Driven Jaynes–Cummings model with a Stark term: fourth level of a sector

A doublet (σz = ±1, σ₊ = σ₋† = |↑⟩⟨↓|) couples to an untruncated oscillator a. In units of a's quantum,
H = a†a + 1.5σz − 0.1σz a†a + 0.6(aσ₊ + a†σ₋) + 1.5(σ₊ + σ₋).
Enclose the fourth-lowest eigenvalue E among the states that H connects to |0,↓⟩ (no quanta).

Bounds are rounded outwards (lower ones down, upper ones up). Gaps come from the printed numbers.

aσ₊ annihilates |0,↓⟩, and σ₊ and a†σ₋ alternately generate |0,↓⟩, |0,↑⟩, |1,↓⟩, |1,↑⟩, |2,↓⟩, …. In this chain d(n) = ⟨n|H|n⟩ and β(n) = ⟨n−1|H|n⟩², counting sites from 0.
|j,↓⟩: d(2j) = j − 1.5 + 0.1j = 1.1j − 1.5, β(2j) = 0.36j.
|j,↑⟩: d(2j+1) = j + 1.5 − 0.1j = 0.9j + 1.5, β(2j+1) = 2.25.
Thus d = −1.5, 1.5, −0.4, 2.4, 0.7, 3.3, 1.8, 4.2, … and β = 0, 2.25, 0.36, 2.25, 0.72, 2.25, 1.08, 2.25, ….

For any weight q > 0, a link can lower the energy by at most qψ(n)² + (β/q)ψ(n−1)², by a completed square. So H ≥ diag R, with R(n) = d(n) − q(n) − β(n+1)/q(n+1) and q(0) = 0. For the tail, q(2j) = 0.32j and q(2j+1) = 3 give
R(2j) = 1.1j − 1.5 − 0.32j − 0.75 = 0.78j − 2.25,
R(2j+1) = 0.9j + 1.5 − 3 − 1.125 = 0.9j − 2.625.
Beyond site 12, R(n) ≥ R(13) = 2.775 ≥ x = 0.778, so there the pivots of H − x, eliminated inwards by p(n) = d(n) − x − β(n+1)/p(n+1), are at least q(n). From q(13) = 3, rounding down:
p(12): 4.322 − 2.25/3 → 3.572
p(11): 5.222 − 2.16/3.572 → 4.617
p(10): 3.222 − 2.25/4.617 → 2.734
p(9): 4.322 − 1.8/2.734 → 3.663
p(8): 2.122 − 2.25/3.663 → 1.507
p(7): 3.422 − 1.44/1.507 → 2.466
p(6): 1.022 − 2.25/2.466 → 0.109
p(5): 2.522 − 1.08/0.109 → −7.387
p(4): −0.078 + 2.25/7.387 → 0.226
p(3): 1.622 − 0.72/0.226 → −1.564
p(2): −1.178 + 2.25/1.564 → 0.26
p(1): 0.722 − 0.36/0.26 → −0.663
p(0): −2.278 + 2.25/0.663 → 1.115
With three negative pivots, Sylvester's law of inertia allows at most three levels below x, so E ≥ 0.778.

Cutting the chain after site 12 can only raise each level (Ritz). At x = 0.78, rounding up:
p(12): 4.32 → 4.32
p(11): 5.22 − 2.16/4.32 → 4.72
p(10): 3.22 − 2.25/4.72 → 2.744
p(9): 4.32 − 1.8/2.744 → 3.665
p(8): 2.12 − 2.25/3.665 → 1.507
p(7): 3.42 − 1.44/1.507 → 2.465
p(6): 1.02 − 2.25/2.465 → 0.108
p(5): 2.52 − 1.08/0.108 → −7.48
p(4): −0.08 + 2.25/7.48 → 0.221
p(3): 1.62 − 0.72/0.221 → −1.637
p(2): −1.18 + 2.25/1.637 → 0.195
p(1): 0.72 − 0.36/0.195 → −1.126
p(0): −2.28 + 2.25/1.126 → −0.281
Four are negative, so E < 0.78.

Likewise, with more digits and enough sites to converge, for levels 1 to 5:
level | uncoupled | lower | upper
1 | −1.5 | −2.1665 | −2.1664
2 | −0.4 | −1.1787 | −1.1786
3 | 0.7 | −0.1966 | −0.1965
4 | 1.5 | 0.7791 | 0.7792
5 | 1.8 | 1.7465 | 1.7466
Levels 4 and 5 stay at least 0.967 apart.

Levels 3 to 5 have the mean spacing D ≈ 0.972. Each row is a separate certificate, whose pivots keep more digits than the worked ones.
last site kept | lower (pivots) | upper (chain cut there) | gap/D | time
3 | −0.83 (tail) | 3.11 | 4.1 | 2 ms
5 | 0.07 (tail) | 2.17 | 2.2 | 3 ms
7 | 0.74 | 0.95 | 0.22 | 2 ms
9 | 0.767 | 0.790 | 0.024 | 2 ms
12 | 0.779107 | 0.779159 | 5.3e-5 | 2 ms
15 | 0.779133976 | 0.779134007 | 3.2e-8 | 2 ms
(tail): set by the least R further out.

The uncertified eigenvector's largest weights are 51% on |3,↓⟩, 19% on |3,↑⟩ and 14% on |2,↓⟩, with ⟨a†a⟩ ≈ 2.96 and ⟨σz⟩ ≈ −0.553.